Ground-state bootstrap of a double well coupled to three harmonic modes

On the whole of ℝ⁴, with ħ = 1, H = ½(p_x² + p_y² + p_z² + p_w²) + V and
  V = (x² − 1)² + 0.5(y − x²/4)² + 2(z − x²)² + 2(w − x²/4)².
Bound the ground energy E₀ on both sides.

Bounds, including derived ones, are rounded outwards (lower ones down, upper ones up). Widths and growth factors come from the printed numbers, and keep two significant digits.

Expanded, V = 3.15625x⁴ − 0.25x²y − 4x²z − x²w − 2x² + 0.5y² + 2z² + 2w² + 1. The ground state is invariant under x → −x. The partial derivatives of V are
  V_x = 12.625x³ − 0.5xy − 8xz − 2xw − 4x
  V_y = −0.25x² + y
  V_z = −4x² + 4z
  V_w = −x² + 4w
Stationarity, ⟨[H, O]⟩ = 0, gives
  O = xp_x: ⟨p_x²⟩ = 12.625⟨x⁴⟩ − 0.5⟨x²y⟩ − 8⟨x²z⟩ − 2⟨x²w⟩ − 4⟨x²⟩
  O = yp_y: ⟨p_y²⟩ = −0.25⟨x²y⟩ + ⟨y²⟩
  O = zp_z: ⟨p_z²⟩ = −4⟨x²z⟩ + 4⟨z²⟩
  O = wp_w: ⟨p_w²⟩ = −⟨x²w⟩ + 4⟨w²⟩
  O = p_y: −0.25⟨x²⟩ + ⟨y⟩ = 0
  O = p_z: −4⟨x²⟩ + 4⟨z⟩ = 0
So E₀ = ⟨ε⟩, with ε = 9.46875x⁴ − 0.625x²y − 10x²z − 2.5x²w − 4x² + y² + 4z² + 4w² + 1.

Every state has ⟨O†O⟩ ≥ 0, and the ground state also has ⟨O†[H, O]⟩ ≥ 0, as O cannot lower its energy. For O = ∂_x + W, with a polynomial W, these are ⟨P⟩ ≥ 0 and ⟨N⟩ ≥ 0, where
  P = xV_x + W² − W_x, N = ½V_xx − 2WV_x + 0.5|∇W|², and likewise in the other variables.

From below:
  O = ∂_x + 0.5x: P₁ = 12.625x⁴ − 0.5x²y − 8x²z − 2x²w − 3.75x² − 0.5
  O = ∂_y + 0.9y − 0.2x²: P₂ = 0.04x⁴ − 0.61x²y + 1.81y² − 0.9
  O = ∂_z + 1.9z − 1.9x²: P₃ = 3.61x⁴ − 11.22x²z + 7.61z² − 1.9
  O = ∂_w + 1.9w − 0.5x²: P₄ = 0.25x⁴ − 2.9x²w + 7.61w² − 1.9
  ε − 0.5P₁ − 0.5P₂ − 0.5P₃ − 0.5P₄ = 1.20625x⁴ − 0.07x²y − 0.39x²z − 0.05x²w − 2.125x² + 0.095y² + 0.195z² + 0.195w² + 3.6
This equals 2.43 + vᵀGv, where the positive pivots of G's Gaussian elimination show that it is a sum of squares:
  v = (w, z, y, x², 1), G = [0.195, 0, 0, −0.025, 0; 0, 0.195, 0, −0.195, 0; 0, 0, 0.095, −0.035, 0; −0.025, −0.195, −0.035, 1.20625, −1.0625; 0, 0, 0, −1.0625, 1.17], pivots ≈ 0.20, 0.20, 0.095, 1.0, 0.036
Hence E₀ ≥ 2.43.

From above:
  O = ∂_x + 5.5x: N₅ = −138.875x⁴ + 5.5x²y + 88x²z + 22x²w + 62.9375x² − 0.25y − 4z − w + 13.125
  O = ∂_y + y: N₆ = 0.5x²y − 2y² + 1
  O = ∂_z + 2z: N₇ = 16x²z − 16z² + 4
  O = ∂_w + 2w: N₈ = 4x²w − 16w² + 4
  −ε − 0.0684N₅ − 0.505N₆ − 0.251N₇ − 0.251N₈ − 0.018V_y − 0.069V_z − 0.017V_w = 0.0303x⁴ − 0.0037x²y − 0.0352x²z − 0.0088x²w − 0.007425x² + 0.01y² + 0.016z² + 0.016w² − 0.0009y − 0.0024z + 0.0004w − 4.41075
This equals −4.44 + vᵀGv:
  v = (w, z, y, x², 1), G = [0.016, 0, 0, −0.0044, 0.0002; 0, 0.016, 0, −0.0176, −0.0012; 0, 0, 0.01, −0.00185, −0.00045; −0.0044, −0.0176, −0.00185, 0.0303, −0.0037125; 0.0002, −0.0012, −0.00045, −0.0037125, 0.02925], pivots ≈ 0.016, 0.016, 0.010, 0.0094, 0.026
Hence E₀ ≤ 4.44.

Give weight 1 to x and weight 2 to y, z, w and each momentum. Both conditions, for all O up to a total weight, and stationarity, for products of two such O, form a semidefinite program in the moments. Its least and greatest ⟨H⟩ bound E₀, and its duals are checked exactly. The width between the bounds is relative to the zero-point energy, E₀ − min V ≈ 3.74.

constraints | free moments | lower | upper | width | seconds
⟨V⟩ with position moments only | 14 | 0 | none | — | 0.009
weight 2, without ⟨O†[H, O]⟩ ≥ 0 | 8 | 2.62 | none | — | 0.01
weight 2 (10 operators) | 8 | 2.62 | 4.40 | 0.48 | 0.03
weight 3 (18 operators) | 24 | 3.712 | 4.02 | 0.082 | 0.06
weight 4 (54 operators) | 62 | 3.73536 | 3.7379 | 6.8×10⁻⁴ | 1
weight 5 (90 operators) | 172 | 3.735834 | 3.73585095 | 4.5×10⁻⁶ | 8

Trial states give E₀ ≤ 3.86 (Hartree product) and E₀ ≤ 3.7358505 (26 oscillator states a variable). The bootstrap's upper bound passes the first at weight 4.

With constraints left out at weight 4, each bound's distance from the opposite end of the best interval, [3.735834, 3.7358505], grows by the factor in brackets:

restriction | lower | upper
momenta appear in no product | 3.675 (×120) | 4.36 (×300)
⟨O†O⟩ only without momenta | 3.31 (×870) | 3.808 (×35)
⟨O†[H, O]⟩ ≥ 0 only to weight 3, stationarity kept | 3.7269 (×18) | 4.02 (×140)
no O of weight 4 acts on z | 3.7345 (×2.8) | 3.762 (×13)
no O of weight 4 acts on w | 3.73530 (×1.1) | 3.7420 (×3.0)

The same constraints bound other means. The further columns are uncertified.

mean of | certified at weight 4 | a loose optimum at weight 2, without ⟨O†[H, O]⟩ ≥ 0 | Hartree product state
y | [0.09885, 0.09922] | 0.26 | 0.082
z | [0.3954, 0.3969] | 1.06 | 0.33
w | [0.09885, 0.09922] | 0.26 | 0.082
x² | [0.3954, 0.3969] | 1.06 | 0.33
y² | [0.51185, 0.51194] | 0.57 | 0.51
z² | [0.4636, 0.4650] | 1.37 | 0.36
w² | [0.26335, 0.26344] | 0.32 | 0.26
x²y² | [0.20569, 0.20649] | not fixed | 0.17
zw | [0.05342, 0.05375] | 0.28 | 0.027

O = x + 0.08xy + 0.54xz + 0.14xw − 0.22x³ has zero mean, ⟨O[H, O]⟩ ≤ 0.6022 and ⟨O²⟩ ≥ 0.5626, so E₁ − E₀ ≤ 1.071 (diagonalization gives 0.993). The variance of y is at least 0.502, so the dipole sum rule makes its polarizability at least 4 × 0.502² ≥ 1.008. The harmonic approximation min V + ½Σω, with min V ≈ 0 and ω ≈ 0.95, 1.13, 2, 5.30, gives 4.69, which is provably too high.